Kerr modes with hopping on an infinite comb

The a are boson annihilation operators, with no limit on the numbers n = a†a. H is the sum of h over all shifts of the site numbers by multiples of 2. Enclose the ground-state energy per cell, e₀, for
  (a) h = 4a₁†a₁ − 4a₂†a₂ + a₁†²a₁² + a₂†²a₂² − (6a₂†a₁ + a₃†a₁ + h.c.)
  (b) h = −2a₁†a₁ + 4a₂†a₂ + a₁†²a₁² + a₂†²a₂² − (4a₂†a₁ + 2a₃†a₁ + 4a₁² + 2a₂² + h.c.)
  (c) h = a₁†a₁ + a₂†a₂ + a₁†²a₁² + 3a₂†²a₂² − (4a₂†a₁ + 3a₃†a₁ + 4a₁² + h.c.)
  (d) h = 6a₁†a₁ + a₂†a₂ + a₁†²a₁² + 3a₂†²a₂² − (2a₂†a₁ + 6a₃†a₁ + 3a₁² + 12a₂² + h.c.)

Bounds are rounded outwards (lower ones down, upper ones up). Percentages come from the rounded numbers as printed.

(a) With |A|² = A†A, put each term that changes the n's into a square:
  (1/2)|4a₁ − 3a₂|² = 8a₁†a₁ + (9/2)a₂†a₂ − (6a₂†a₁ + h.c.)
  |a₁ − a₃|² = a₁†a₁ + a₃†a₃ − (a₃†a₁ + h.c.)
Since a†²a² = n(n − 1), what is left, up to shifts, is a function of each whole number n:
  n₁(n₁ − 1) − 6n₁ ≥ −12, at n₁ = 3
  n₂(n₂ − 1) − (17/2)n₂ ≥ −45/2, at n₂ = 5
The squares are nonnegative, so adding all this gives e₀ ≥ −69/2 = −34.5.

For an upper bound, take coherent states with α = (1.6, 2) in every cell, which replace each a and a† by its α. Then ⟨h⟩ = 4·2.56 − 4·4 + 6.5536 + 16 − 12·3.2 − 2·2.56 = −26.7264.

Hence −34.5 ≤ e₀ ≤ −26.7264, a gap of 29% of the trial energy's depth below the vacuum (at 0).

(b) Take
  (2/3)|2a₁ − 3a₂|² = (8/3)a₁†a₁ + 6a₂†a₂ − (4a₂†a₁ + h.c.)
  2|a₁ − a₃|² = 2a₁†a₁ + 2a₃†a₃ − (2a₃†a₁ + h.c.)
  (1/2)|−8 + a₁²|² = 32 + (1/2)a₁†²a₁² − (4a₁² + h.c.)
  (2/3)|−3 + a₂²|² = 6 + (2/3)a₂†²a₂² − (2a₂² + h.c.)
What is left, up to shifts, is −38 and
  (1/2)n₁(n₁ − 1) − (26/3)n₁ ≥ −42, at n₁ = 9
  (1/3)n₂(n₂ − 1) − 2n₂ ≥ −4, at n₂ = 3
So e₀ ≥ −84.

For an upper bound, take coherent states with α = (2.8, 1.8) in every cell. Then ⟨h⟩ = −2·7.84 + 4·3.24 + 61.4656 + 10.4976 − 8·5.04 − 4·7.84 − 8·7.84 − 4·3.24 = −78.1168.

Hence −84 ≤ e₀ ≤ −78.1168, a gap of 7.5% of the trial energy's depth below the vacuum (at 0).

(c) Take
  2|a₁ − 2a₂|² = 2a₁†a₁ + 8a₂†a₂ − (4a₂†a₁ + h.c.)
  3|a₁ − a₃|² = 3a₁†a₁ + 3a₃†a₃ − (3a₃†a₁ + h.c.)
  (1/2)|−8 + a₁²|² = 32 + (1/2)a₁†²a₁² − (4a₁² + h.c.)
What is left, up to shifts, is −32 and
  (1/2)n₁(n₁ − 1) − 7n₁ ≥ −28, at n₁ = 7
  3n₂(n₂ − 1) − 7n₂ ≥ −8, at n₂ = 2
So e₀ ≥ −68.

For an upper bound, take coherent states with α = (2.8, 1.2) in every cell. Then ⟨h⟩ = 7.84 + 1.44 + 61.4656 + 3·2.0736 − 8·3.36 − 6·7.84 − 8·7.84 = −59.6736.

Hence −68 ≤ e₀ ≤ −59.6736, a gap of 14% of the trial energy's depth below the vacuum (at 0).

(d) Take
  (1/3)|2a₁ − 3a₂|² = (4/3)a₁†a₁ + 3a₂†a₂ − (2a₂†a₁ + h.c.)
  6|a₁ − a₃|² = 6a₁†a₁ + 6a₃†a₃ − (6a₃†a₁ + h.c.)
  (3/7)|−7 + a₁²|² = 21 + (3/7)a₁†²a₁² − (3a₁² + h.c.)
  (2/3)|−9 + 2a₂²|² = 54 + (8/3)a₂†²a₂² − (12a₂² + h.c.)
What is left, up to shifts, is −75 and
  (4/7)n₁(n₁ − 1) − (22/3)n₁ ≥ −82/3, at n₁ = 7
  (1/3)n₂(n₂ − 1) − 2n₂ ≥ −4, at n₂ = 3
So e₀ ≥ −319/3 ≥ −106.3334.

For an upper bound, take coherent states with α = (2.5, 2) in every cell. Then ⟨h⟩ = 6·6.25 + 4 + 39.0625 + 3·16 − 4·5 − 12·6.25 − 6·6.25 − 24·4 = −99.9375.

Hence −106.3334 ≤ e₀ ≤ −99.9375, a gap of 6.4% of the trial energy's depth below the vacuum (at 0).